Raising a lower bound with batches of operators: 7 electrons in 5 orbitals of the radical cation of nitroxyl with its O–N–H angle at 85°

HNO⁺, the radical cation of nitroxyl (SMILES N=O), with its O–N–H angle set to 85°. It lies in the xy plane. Bond lengths in Å: N–O 1.12; N–H 1.07. We keep 7 electrons in 5 localized ROHF/6-31G* orbitals of the doublet, and freeze the other 8. Filled in the mean field: 1 = sp(O), 2 = σ(O–N–H), 3 = πz(N–O). Half filled: 4 = π*(N–O). Empty: 5 = πz*(N–O).

Let a_p and b_p remove an up and a down electron from orbital p, and E_pq = a_p†a_q + b_p†b_q. Then H = Σ h_pq E_pq + ½ Σ (pq|rs) (E_pq E_rs − δ_qr E_ps) is defined by these rounded integrals, with h_pq = h_qp and (pq|rs) = (qp|rs) = (rs|pq). Any others are set to zero. That can drop small repulsion integrals, apart from their mean field, which we add to h. With that and the rounding, this H is only a model of the active space. Energies are in millihartree.
h11 = −4943, h22 = −4227, h33 = −4487, h44 = −4231, h55 = −3782, h12 = −35, h14 = −31, h24 = −528, h35 = 446
(11|11) = 918, (11|22) = 442, (11|33) = 622, (11|44) = 668, (11|55) = 509, (22|22) = 640, (22|33) = 514, (22|44) = 529, (22|55) = 539, (33|33) = 649, (33|44) = 588, (33|55) = 585, (44|44) = 657, (44|55) = 534, (55|55) = 636
(12|12) = 24, (13|13) = 70, (14|14) = 98, (15|15) = 53, (23|23) = 19, (24|24) = 129, (25|25) = 19, (34|34) = 22, (35|35) = 173, (45|45) = 20
(11|12) = 12, (11|14) = −4, (11|24) = 180, (11|35) = −204, (22|12) = −4, (22|14) = 23, (22|24) = −47, (22|35) = 41, (33|24) = 81, (33|35) = −81, (44|12) = 3, (44|14) = −2, (44|24) = 108, (44|35) = −95, (55|12) = −5, (55|35) = 40
(12|14) = 45, (12|24) = 9, (12|35) = −9, (13|15) = −59, (13|23) = 3, (14|24) = −5, (14|35) = 3, (15|23) = −5, (15|25) = −2, (15|45) = −2, (23|25) = 8, (23|34) = 10, (23|45) = −14, (24|35) = −112, (25|34) = −11, (34|45) = −11

E₀ is the lowest energy of this finite-basis H for 7 electrons with total spin 1/2. ⟨H⟩ is linear in the moments γ_pq = ⟨E_pq⟩ and Γ(pq|rs) = ⟨E_pq E_rs⟩ − δ_qr γ_ps, the spin-free one- and two-electron reduced density matrices (RDMs). As H is real, we can take the state to be real, with γ_pq = γ_qp and Γ(pq|rs) = Γ(rs|pq) = Γ(qp|sr). Minimizing ⟨H⟩ over all values of the moments that meet a chosen set of necessary conditions is a semidefinite program, and gives a lower bound (the variational 2-RDM method, or bootstrap).

Our operators are the excitations E_pq, the triplet excitations M_pq = √6 b_p†a_q, the singlet pairs S_pq = b_q a_p + b_p a_q, the triplet pairs T_pq = √6 a_q a_p, the hole pairs S† and T†, and c_p = √2 a_p and c†. The square roots only clear fractions. Averaging a state over all directions of its spin leaves γ and Γ unchanged, so we always do so, for trial states too. Then γ and Γ determine the averages of our operators' products, through ⟨a_p†a_q⟩ = γ_pq/2, ⟨a_p†b_r†b_s a_q⟩ = [2Γ(pq|rs) + Γ(ps|rq)]/6 and ⟨a_p†a_r†a_s a_q⟩ = [Γ(pq|rs) − Γ(ps|rq)]/6, and the same with a and b exchanged.

The N-representability conditions that we impose are:
- Sum rules, two for the number of electrons and one for the total spin: Σ γ_pp = 7, Σ_r Γ(pq|rr) = 6γ_pq and Σ Γ(pq|qp) = −12.
- The square O†O has ⟨O†O⟩ ≥ 0 for every real combination O of the operators in a chosen basis, so that their moment matrix ⟨A†B⟩ is positive semidefinite. It has a block for each type of operator, and the constant 1 counts as type E. Complete blocks give the P (S, T), Q (S†, T†) and G (E, M) conditions.

For a cubic operator O, the three-body terms cancel in the anticommutator {O†, O} = O†O + OO†, which we take as its square. So ⟨{O†, O}⟩ ≥ 0 is one more condition on the same moments (Erdahl). Cubic operators in the basis get blocks of their own, with entries ⟨{A†, B}⟩. The blocks Ec and Ma hold the products E_pq c_r (spin 1/2) and M_pq a_r (spin 3/2), and if complete they give the T2 condition. Sc and Ta hold S_pq c_r (spin 1/2) and T_pq a_r (spin 3/2), and give T1. Not all are independent, as S_pq c_r + S_qr c_p + S_rp c_q = 0.

This H is small enough to diagonalize, so we do that first. To make a trial state, we take the main kets of the exact lowest state, and optimize and round their amplitudes. This trial state, which we don't normalize, gives an upper bound. In its kets, pq creates the singlet pair a_p†b_q† + a_q†b_p†, pp creates a_p†b_p†, and a lone p creates a_p†.
ψ = 500|11 22 33 4⟩ − 82|11 22 55 4⟩ − 42|11 35 44 2⟩ + 32|11 22 35 4⟩ − 31|11 33 44 2⟩ + 14|11 22 34 5⟩ − 13|22 33 55 4⟩ + 8|11 23 44 5⟩ + 8|11 44 55 2⟩ − 7|11 33 55 4⟩ + 5|33 44 55 2⟩ + 2|22 35 44 1⟩
Its energy is U ≈ −19981.047, and its correlation energy, counted from its first ket, is 50. The orbitals hold 2.00, 1.98, 1.93, 1.02 and 0.08 electrons, each rounded separately. By the gap we mean U minus the lower bound, and by a gain or loss a rise or fall of the lower bound. We also use E₀ to judge our progress and decide when to stop.

We start with every linear and quadratic operator in the basis. The bound is then −19984.33.

For a large molecule, one solve for each operator is too slow, so here we add batches of up to 4. A candidate is an operator or small group that would give its block a negative eigenvalue at the minimizer, and its square is that of the lowest eigenvector. In each round we shortlist up to 80 candidates, by cheap estimates that use ψ. Choices are made before rounding, and ties or very near ties are broken arbitrarily. Gains, losses and computed bounds follow from the rounded gaps, so a very small gain or loss shows as zero. Moments, matrix entries, weights and other diagnostics are each rounded from unrounded values, so they can disagree in the last digits, or show as zero when small. Numbers are computed in floating point unless they are called proved. Proved bounds are rounded outwards, and the windows between them come from the printed numbers, as do percentages. By the minimizer we mean the optimal moments, taken near their analytic centre if they aren't unique.

If a square averages to −v at the minimizer, forcing it up to zero should raise the bound by about kv²/2, where k is its stiffness. A new operator often gains more than that, since it allows other squares too. One extra solve gives the stiffness of every square: 1/k = gᵀ(∇²Φ)⁻¹g, where g is the gradient of that average with respect to the independent moments, and Φ = −μ Σ log det is the interior-point solver's barrier, summed over the blocks and scalar inequalities, at the central path's point with μ = gap/200.

Candidates can overlap, if they push the minimizer the same way. With C_ij = g_iᵀ(∇²Φ)⁻¹g_j, the overlap of two is C_ij/√(C_ii C_jj), and a batch's joint estimate is the maximum of w·v − wᵀCw/2 over weights w ≥ 0. We fill batches in several ways: by violation per operator, by estimate per operator, by whatever adds most to the joint estimate per operator, and by estimate within each of the two most promising blocks, if that gives a full batch that is new. To offset the factors √6, we divide the violations in blocks Ma and Ta by 1.5 before comparing them. We then solve again for each batch and keep the best. The gains of single candidates and pairs are shown only for comparison, and the pairs are mostly those with the lowest and highest overlaps.

The dual solution is a certificate: it writes ⟨H⟩ as the bound plus nonnegative terms, such as weighted squares. A term's slack is its value in ψ, so the slacks add up to the gap and show where the bound, or ψ, falls short. In a tight certificate, an operator's square can therefore have a large weight only if the operator nearly annihilates ψ. A certificate's split into squares isn't unique, so squares that we quote in different places can come from different splits.

Round 1. The gap is 3.28.
Terms with most slack, taking at most one from each block: the square of E35 − 0.75 E24 + 0.33 E55 − 0.91 + … with weight 257 has 1.7; the square of M35 − 0.32 M55 + 0.32 M24 − 0.17 M11 + … with weight 48 has 0.5.
The candidates in any of the batches:
add | lowest eigenvector of the enlarged matrix | eigenvalue −v | eigenvector's square in ψ | k | kv²/2 | gain
E43c5 | E43c5 | −0.034 | 0.018 | 500 | 0.29 | 0.17
S24c5, S44c3, S55c3 | 0.8 S55c3 + 0.5 S44c3 + 0.3 S24c5 | −0.026 | 0.019 | 390 | 0.13 | 0.10
S33c5 | S33c5 | −0.0076 | 0.0074 | 1100 | 0.03 | 0.04
S34c5 | S34c5 | −0.030 | 0.019 | 480 | 0.22 | 0.13
S35c4, S45c3 | 0.7 S45c3 + 0.7 S35c4 | −0.015 | 0.0076 | 2200 | 0.25 | 0.19
S44c3, S55c3 | 0.9 S55c3 + 0.5 S44c3 | −0.016 | 0.026 | 420 | 0.05 | 0.06
Some pairs of them:
one | other | overlap | gain from both
E43c5 | S24c5, S44c3, S55c3 | 0.06 | 0.26
E43c5 | S34c5 | 0.97 | 0.17
S34c5 | S35c4, S45c3 | 1.00 | 0.19
S34c5 | S44c3, S55c3 | 0.10 | 0.18
The batches:
filled by | candidates | sum of estimates | joint estimate | gain
most violated | E43c5; S34c5; S44c3, S55c3 | 0.56 | 0.33 | 0.22
highest estimates | E43c5; S34c5; S35c4, S45c3 | 0.76 | 0.29 | 0.19
best joint estimate | E43c5; S24c5, S44c3, S55c3 | 0.42 | 0.39 | 0.26
block Sc only | S34c5; S35c4, S45c3; S33c5 | 0.50 | 0.26 | 0.19
We keep E43c5, S24c5, S44c3 and S55c3.

Round 2. The gap is 3.02.
The candidates in any of the batches:
add | eigenvector | −v | in ψ | k | kv²/2 | gain
E23c5 | 0.9 E43c5 − 0.3 E23c5 | −0.0053 | 0.016 | 2200 | 0.03 | 0.04
E25c5 | E43c5 + 0.03 E25c5 | −0.0021 | 0.016 | 5800 | 0.01 | 0.02
E43c3, E45c3 | 0.8 E43c5 − 0.5 E45c3 + 0.09 E43c3 | −0.016 | 0.0083 | 1800 | 0.23 | 0.23
E45c3 | 0.9 E43c5 − 0.4 E45c3 | −0.0091 | 0.0092 | 2400 | 0.10 | 0.10
M32a5, M42a4, M52a3, M52a5 | 0.9 M32a5 − 0.5 M52a5 − 0.1 M52a3 + 0.04 M42a4 | −0.010 | 0.0071 | 3100 | 0.16 | 0.24
S11c3 | 0.9 S55c3 + 0.3 S44c3 + 0.3 S24c5 + 0.03 S11c3 | −0.0057 | 0.0071 | 1600 | 0.03 | 0.03
S24c3 | 0.7 S55c3 + 0.5 S44c3 + 0.4 S24c5 − 0.1 S24c3 | −0.013 | 0.0062 | 530 | 0.04 | 0.05
S44c5 | 0.7 S55c3 + 0.5 S44c3 + 0.4 S24c5 − 0.3 S44c5 | −0.0069 | 0.0074 | 600 | 0.01 | 0.02
Some pairs of them:
one | other | overlap | gain from both
E23c5 | E25c5 | 0.61 | 0.04
E43c3, E45c3 | M32a5, M42a4, M52a3, M52a5 | 0.66 | 0.34
E43c3, E45c3 | S11c3 | −0.07 | 0.30
S11c3 | S24c3 | 0.66 | 0.07
The batches:
filled by | candidates | sum of estimates | joint estimate | gain
most violated | S24c3; E45c3; S44c5; S11c3 | 0.18 | 0.14 | 0.16
highest estimates | E43c3, E45c3; S24c3; E23c5 | 0.30 | 0.25 | 0.26
best joint estimate | E43c3, E45c3; S11c3; S24c3 | 0.30 | 0.27 | 0.31
block Ec only | E43c3, E45c3; E23c5; E25c5 | 0.27 | 0.23 | 0.23
block Ma only | M32a5, M42a4, M52a3, M52a5 | 0.16 | 0.15 | 0.24
We keep E43c3, E45c3, S11c3 and S24c3. To see why E45c3 and E43c3 go together, note that E45c3|11 22 35 4⟩ = E43c3|11 22 33 4⟩ and E45c3|11 22 34 5⟩ = E43c3|11 22 33 4⟩. In ψ, |11 22 35 4⟩, |11 22 34 5⟩ and |11 22 33 4⟩ have amplitudes 32, 14 and 500, so they cancel in E45c3 − 0.092 E43c3. Its square averages to 0.023 in ψ, against 0.034 for E45c3 alone. The new certificate has E43c3 in the square of E43c5 − 0.69 E45c3 + 0.11 E43c3, with weight 18, and its cross terms with E43c3 supply −6.8 of the coefficient −22 of Γ(34|45) in ⟨H⟩.

Round 3. The gap is 2.708.
The candidates in any of the batches:
add | eigenvector | −v | in ψ | k | kv²/2 | gain
E23c3, E25c3 | 0.8 E25c3 − 0.4 E23c3 + 0.3 E43c5 + 0.06 E45c3 + … | −0.0052 | 0.0042 | 4700 | 0.064 | 0.124
E45c5 | 0.7 E43c5 − 0.7 E45c3 + 0.08 E43c3 − 0.08 E45c5 | −0.0044 | 0.0056 | 4200 | 0.041 | 0.079
E54c5 | 0.8 E43c5 − 0.6 E45c3 − 0.1 E54c5 + 0.09 E43c3 | −0.0012 | 0.0080 | 9600 | 0.007 | 0.023
M32a3, M32a5, M42a4, M52a3 | 0.8 M32a5 + 0.6 M32a3 − 0.1 M52a3 + 0.03 M42a4 | −0.0092 | 0.0065 | 3600 | 0.15 | 0.209
S22c3 | 0.9 S55c3 − 0.3 S24c5 − 0.2 S44c3 + 0.03 S22c3 + … | −0.0037 | 0.0018 | 1400 | 0.010 | 0.028
S33c5 | 0.8 S33c5 + 0.5 S44c3 + 0.4 S24c5 + 0.1 S55c3 + … | −0.0046 | 0.010 | 180 | 0.002 | 0.004
S44c5 | 0.8 S55c3 + 0.6 S44c5 − 0.1 S24c3 + 0.05 S44c3 + … | −0.017 | 0.0042 | 140 | 0.020 | 0.029
Some pairs of them:
one | other | overlap | gain from both
E23c3, E25c3 | M32a3, M32a5, M42a4, M52a3 | −0.06 | 0.284
E45c5 | S44c5 | −0.07 | 0.117
E54c5 | S33c5 | 0.81 | 0.023
S33c5 | S44c5 | 0.97 | 0.029
The batches:
filled by | candidates | sum of estimates | joint estimate | gain
most violated | S44c5; S33c5; E45c5; S22c3 | 0.073 | 0.072 | 0.146
highest estimates | E45c5; E23c3, E25c3; S44c5 | 0.125 | 0.12 | 0.236
best joint estimate | E45c5; E23c3, E25c3; S44c5 | 0.125 | 0.12 | 0.236
block Ma only | M32a3, M32a5, M42a4, M52a3 | 0.15 | 0.15 | 0.209
block Ec only | E45c5; E23c3, E25c3; E54c5 | 0.112 | 0.10 | 0.235
We keep E23c3, E25c3, E45c5 and S44c5.

Round 4. The gap is 2.472.
The candidates in any of the batches:
add | eigenvector | −v | in ψ | k | kv²/2 | gain
E23c5 | 0.7 E43c5 + 0.6 E25c3 − 0.3 E23c5 − 0.2 E45c3 + … | −0.0010 | 0.0031 | 11000 | 0.006 | 0.015
E25c5 | 0.8 E23c3 − 0.5 E25c3 − 0.3 E45c3 + 0.09 E25c5 + … | −0.0022 | 0.0016 | 34000 | 0.082 | 0.104
E32c5 | 0.7 E25c3 + 0.5 E45c3 − 0.4 E23c3 + 0.05 E32c5 + … | −0.00042 | 0.0031 | 59000 | 0.005 | 0.016
E52c3 | 0.8 E25c3 − 0.4 E23c3 + 0.3 E45c3 + 0.024 E52c3 + … | −0.0022 | 0.0035 | 28000 | 0.068 | 0.081
E53c2 | 0.8 E25c3 − 0.4 E23c3 + 0.2 E43c5 − 0.013 E53c2 + … | −0.00062 | 0.0038 | 55000 | 0.011 | 0.024
M32a3, M32a5, M42a4, M52a3 | 0.8 M32a5 + 0.5 M32a3 − 0.1 M52a3 + 0.023 M42a4 | −0.0075 | 0.0052 | 3900 | 0.11 | 0.151
S22c3 | 0.9 S55c3 − 0.2 S24c5 − 0.2 S44c3 + 0.04 S22c3 + … | −0.0054 | 0.0028 | 1200 | 0.017 | 0.042
Some pairs of them:
one | other | overlap | gain from both
E23c5 | M32a3, M32a5, M42a4, M52a3 | −0.56 | 0.238
E32c5 | E52c3 | 0.66 | 0.082
E32c5 | S22c3 | 0.03 | 0.056
E52c3 | E53c2 | 0.80 | 0.082
The batches:
filled by | candidates | sum of estimates | joint estimate | gain
most violated | S22c3; E52c3; E25c5; E23c5 | 0.173 | 0.12 | 0.245
highest estimates | E25c5; E52c3; S22c3; E53c2 | 0.178 | 0.11 | 0.216
best joint estimate | E25c5; E52c3; S22c3; E23c5 | 0.173 | 0.12 | 0.245
block Ma only | M32a3, M32a5, M42a4, M52a3 | 0.11 | 0.11 | 0.151
block Ec only | E25c5; E52c3; E53c2; E32c5 | 0.166 | 0.10 | 0.177
We keep E23c5, E25c5, E52c3 and S22c3. The new certificate has E52c3 in the square of E23c3 − 0.56 E25c3 − 0.22 E45c3 − 0.014 E52c3 + …, with weight 71.

Round 5. The gap is 2.227.
Terms with most slack: the square of E35 − 0.75 E24 + 0.28 E55 + 0.23 E53 + … with weight 257 has 1.5.
The candidates in any of the batches:
add | eigenvector | −v | in ψ | k | kv²/2 | gain
E32c3, E33c2 | 0.7 E43c5 − 0.6 E45c3 − 0.1 E23c5 + 0.09 E32c3 + … | −0.00037 | 0.0034 | 32000 | 0.002 | 0.009
E52c5 | 0.7 E23c3 − 0.5 E43c5 + 0.4 E45c3 + 0.09 E52c5 + … | −0.00076 | 0.0017 | 46000 | 0.013 | 0.043
E55c2 | 0.9 E23c3 − 0.3 E25c3 − 0.2 E43c5 − 0.05 E55c2 + … | −0.00058 | 0.00093 | 170000 | 0.029 | 0.050
M32a3, M32a5, M42a4, M52a3 | 0.9 M32a5 + 0.5 M32a3 − 0.1 M52a3 + 0.03 M42a4 | −0.0055 | 0.0046 | 8600 | 0.13 | 0.144
S23c5, S25c3, S34c5, S45c3 | 0.8 S34c5 − 0.4 S45c3 − 0.3 S23c5 + 0.2 S25c3 | −0.0048 | 0.0054 | 1700 | 0.020 | 0.029
Some pairs of them:
one | other | overlap | gain from both
E32c3, E33c2 | E52c5 | 0.80 | 0.054
E32c3, E33c2 | E55c2 | 0.38 | 0.058
E52c5 | E55c2 | 0.78 | 0.057
E52c5 | S23c5, S25c3, S34c5, S45c3 | −0.13 | 0.070
The batches:
filled by | candidates | sum of estimates | joint estimate | gain
most violated | S23c5, S25c3, S34c5, S45c3 | 0.020 | 0.020 | 0.029
highest estimates | M32a3, M32a5, M42a4, M52a3 | 0.13 | 0.13 | 0.144
best joint estimate | M32a3, M32a5, M42a4, M52a3 | 0.13 | 0.13 | 0.144
block Ec only | E55c2; E52c5; E32c3, E33c2 | 0.044 | 0.029 | 0.059
We keep M32a3, M32a5, M42a4 and M52a3. Note that M32a5|11 22 55 4⟩ = −M52a3|11 22 33 4⟩. These kets have amplitudes −82 and 500 in ψ, so they cancel in M32a5 − 0.16 M52a3. Its square averages to 0.013 in ψ, against 0.17 for M32a5 alone. The new certificate has M52a3 in the square of M32a5 + 0.51 M32a3 − 0.14 M52a3 + 0.03 M42a4, with weight 29, and its cross terms with M52a3 supply 4.1 of the coefficient 16 of Γ(23|52) in ⟨H⟩.

Round 6. The gap is 2.083.
The candidates in any of the batches:
add | eigenvector | −v | in ψ | k | kv²/2 | gain
E52c5 | 0.7 E23c3 + 0.5 E45c3 − 0.4 E43c5 + 0.1 E52c5 + … | −0.00073 | 0.0013 | 18000 | 0.005 | 0.020
E54c3 | 0.8 E25c3 − 0.4 E23c3 − 0.3 E23c5 + 0.009 E54c3 + … | −0.00015 | 0.0010 | 70000 | 0.001 | 0.006
E55c2 | E23c3 + 0.2 E25c5 − 0.2 E25c3 − 0.05 E55c2 + … | −0.00054 | 0.00049 | 78000 | 0.011 | 0.027
E55c4 | 0.7 E25c3 − 0.7 E23c3 + 0.2 E45c3 + 0.015 E55c4 + … | −0.000065 | 0.00083 | 160000 | <0.001 | 0.003
M22a4 | 0.9 M32a5 + 0.5 M32a3 + 0.1 M22a4 − 0.1 M52a3 + … | −0.00074 | 0.0040 | 100000 | 0.027 | 0.026
M23a5, M43a5 | 0.8 M23a5 + 0.5 M43a5 − 0.3 M32a5 − 0.2 M32a3 + … | −0.0029 | 0.0014 | 7500 | 0.032 | 0.056
M34a5 | M32a5 + 0.2 M32a3 − 0.1 M52a3 + 0.04 M34a5 + … | −0.0020 | 0.0012 | 26000 | 0.052 | 0.067
Some pairs of them:
one | other | overlap | gain from both
E52c5 | E55c2 | 0.82 | 0.032
E52c5 | M22a4 | −0.32 | 0.054
E54c3 | E55c4 | 0.73 | 0.008
E55c4 | M34a5 | −0.17 | 0.072
The batches:
filled by | candidates | sum of estimates | joint estimate | gain
most violated | M34a5; M23a5, M43a5; E52c5 | 0.089 | 0.077 | 0.153
highest estimates | M34a5; M22a4; M23a5, M43a5 | 0.111 | 0.091 | 0.164
best joint estimate | M34a5; M23a5, M43a5; M22a4 | 0.111 | 0.091 | 0.164
block Ec only | E55c2; E52c5; E54c3; E55c4 | 0.017 | 0.013 | 0.041
We keep M22a4, M23a5, M34a5 and M43a5. The new certificate has M34a5 in the square of M32a5 + 0.35 M32a3 + 0.19 M23a5 + 0.03 M34a5 + …, with weight 42.

With 24 operators added, the bound is −19982.966 and the gap is 1.919. We stop here, because none of the batches that we try next would close even a twentieth of the gap.

Gains from completing one block: Ec → 1.279; Ma → 0.112; Sc → 0.020; Ta → 0.000.
Completing every cubic block would leave a gap of 0.627.

The sum-of-squares certificate for the conditions that we chose, rounded to rational numbers and verified in exact arithmetic, proves E₀ ≥ −19982.966. These are some of its main squares:
weight | operator | slack
266 | E35 − 0.63 E24 + 0.25 E55 + 0.22 E53 + … | 1.41
215 | S23† + 0.24 S25† + 0.24 S34† − 0.11 S45† + … | 0.02
48 | E23c3 − 0.49 E25c3 − 0.48 E45c3 + 0.29 E43c5 + … | 0.10
43 | M32a5 + 0.35 M32a3 − 0.15 M52a3 + 0.11 M22a4 + … | 0.08
29 | M23a5 + 0.72 M43a5 − 0.04 M32a3 + … | 0.06
5.1 | S55c3 + 0.33 S44c5 + 0.31 S44c3 + 0.19 S24c5 + … | 0.01
Note that S23†|11 35 44 2⟩ = −S45†|11 22 33 4⟩ and S23†|11 23 44 5⟩ = 2 S45†|11 22 33 4⟩. In ψ, |11 35 44 2⟩, |11 23 44 5⟩ and |11 22 33 4⟩ have amplitudes −42, 8 and 500, so they cancel in S23† − 0.12 S45†. Its square averages to 0.00071 in ψ, against 0.013 for S23† alone.
Since M23a5 puts an electron into the nearly full σ(O–N–H), and its adjoint puts an electron into the nearly full πz(N–O), both nearly annihilate ψ, and its square averages to only 0.0036 there.
Since S55c3 takes an electron from the nearly empty πz*(N–O), and its adjoint puts an electron into the nearly full πz(N–O), both nearly annihilate ψ, and its square averages to only 0.0074 there.

With the trial state, we have proved −19982.966 ≤ E₀ ≤ −19981.047, a window of 1.919, or 3.8% of ψ's correlation energy. Our earlier diagonalization gave E₀ ≈ −19981.087, so the lower bound is off by 1.879 and the upper by 0.040.